Smearing bounds for an electron gas in four bands

Point charges Z fill space on a rigid background of charge density −3/(4πr_s³), with Coulomb forces, in Hartree units. We bound the ground-state energy per particle, ε, at r_s = 0.3, 0.6, 5 and 40.

Species | Fixed share | Z | Principal masses | Statistics
A | 0.1 | 1 | 1, 1, 2 | Fermi, eight flavours
B | 0.3 | 1 | 4, 4, 20 | Fermi, twelve flavours
C | 0.1 | 1 | 5, 5, 10 | Fermi, two flavours
D | 0.5 | 1 | 8 | Fermi, two flavours

Bounds are rounded outwards (lower ones down, upper ones up), and each species' trial energy is rounded up. Gaps come from the printed numbers.

Following Lieb and Narnhofer, smear each charge over a radius R, with a share Q(y) of it within yR. By Newton's theorem that lowers the repulsion, and with the self-energies Z²α/R added the electrostatic energy is positive. Here α = (1 + ∫₀¹Q²/y² dy)/2. The background costs ZβR²/(2r_s³) more, with β = ∫₀¹y² dQ. The best R = r_s∛(Zα/β) bounds the potential energy by −cZ^(5/3)/r_s, where c = (3/2)∛(α²β).

(a) The density ∝ y³(1 + 2y) has Q = (7/19)y⁶ + (12/19)y⁷, so Q²/y² = (49/361)y¹⁰ + (168/361)y¹¹ + (144/361)y¹². Then 2α = 1 + 49/3971 + 14/361 + 144/4693 = 55846/51623, and β = 21/76 + 28/57 = 175/228. So ∛(α/β) = 0.8899 and c ≤ 0.9118.

(b) The density ∝ y³(1 + 4y)(1 − y⁵) has Q = (77/145)y⁶ + (264/145)y⁷ − (42/145)y¹¹ − (154/145)y¹², so Q²/y² = (5929/21025)y¹⁰ + (40656/21025)y¹¹ + (69696/21025)y¹² − (6468/21025)y¹⁵ − (45892/21025)y¹⁶ − (81312/21025)y¹⁷ + (1764/21025)y²⁰ + (12936/21025)y²¹ + (23716/21025)y²². Then 2α = 1 + 539/21025 + 3388/21025 + 69696/273325 − 1617/84100 − 45892/357425 − 13552/63075 + 84/21025 + 588/21025 + 23716/483575 = 59520503/51297636, and β = 231/580 + 616/435 − 462/1885 − 132/145 = 2981/4524. So ∛(α/β) = 0.9584 and c ≤ 0.9080.

(c) The density ∝ (1 + 2y²)(1 − y⁴)/y² has Q = (105/124)y + (35/62)y³ − (21/124)y⁵ − (15/62)y⁷, so Q²/y² = 11025/15376 + (3675/3844)y² + (245/7688)y⁴ − (1155/1922)y⁶ − (3759/15376)y⁸ + (315/3844)y¹⁰ + (225/3844)y¹². Then 2α = 1 + 11025/15376 + 1225/3844 + 49/7688 − 165/1922 − 1253/46128 + 315/42284 + 225/49972 = 800222/412269, and β = 35/124 + 21/62 − 15/124 − 35/186 = 29/93. So ∛(α/β) = 1.460 and c ≤ 0.9971.

The uniform ball has α = β = 3/5 and c = 9/10, the best of these. Ideal Fermi seas, with the masses' geometric mean, bound the kinetic energy by (0.1 × 0.074982 + 0.3 × 0.021925 + 0.1 × 0.037789 + 0.5 × 0.087009)/r_s² = 0.061359/r_s². From above, fermions take the best of a Fermi sea, a polarized one and a polarized determinant of Gaussians on a bcc lattice. The species are either mixed but independent, or apart in neutral domains, and the table has each one's energy per particle.

r_s | 0.3 | 0.6 | 5 | 40
ε ≥, (a) | −2.358 | −1.350 | −0.1800 | −0.02276
ε ≥, (b) | −2.345 | −1.343 | −0.1792 | −0.02267
ε ≥, (c) | −2.642 | −1.492 | −0.1970 | −0.02489
ε ≥, uniform balls | −2.319 | −1.330 | −0.1776 | −0.02247
A mixed | 0.392 (sea) | −0.012 (sea) | −0.0445 (crystal) | −0.00868 (crystal)
B mixed | −0.288 (sea) | −0.290 (polarized) | −0.0884 (crystal) | −0.01360 (crystal)
C mixed | −0.281 (sea) | −0.276 (crystal) | −0.0658 (crystal) | −0.00963 (crystal)
D mixed | −0.245 (sea) | −0.379 (polarized) | −0.1085 (crystal) | −0.01629 (crystal)
ε ≤, mixed | −0.197 | −0.305 | −0.0918 | −0.01405
A apart | 2.916 (sea) | 0.491 (sea) | −0.0585 (polarized) | −0.01697 (crystal)
B apart | −0.251 (sea) | −0.261 (sea) | −0.1216 (crystal) | −0.01985 (crystal)
C apart | 0.438 (sea) | −0.268 (sea) | −0.1244 (crystal) | −0.01997 (crystal)
D apart | 0.008 (sea) | −0.379 (sea) | −0.1317 (crystal) | −0.02029 (crystal)
ε ≤, apart | 0.265 | −0.245 | −0.1206 | −0.01979
best gap/(0.9/r_s) | 71% | 68% | 32% | 12%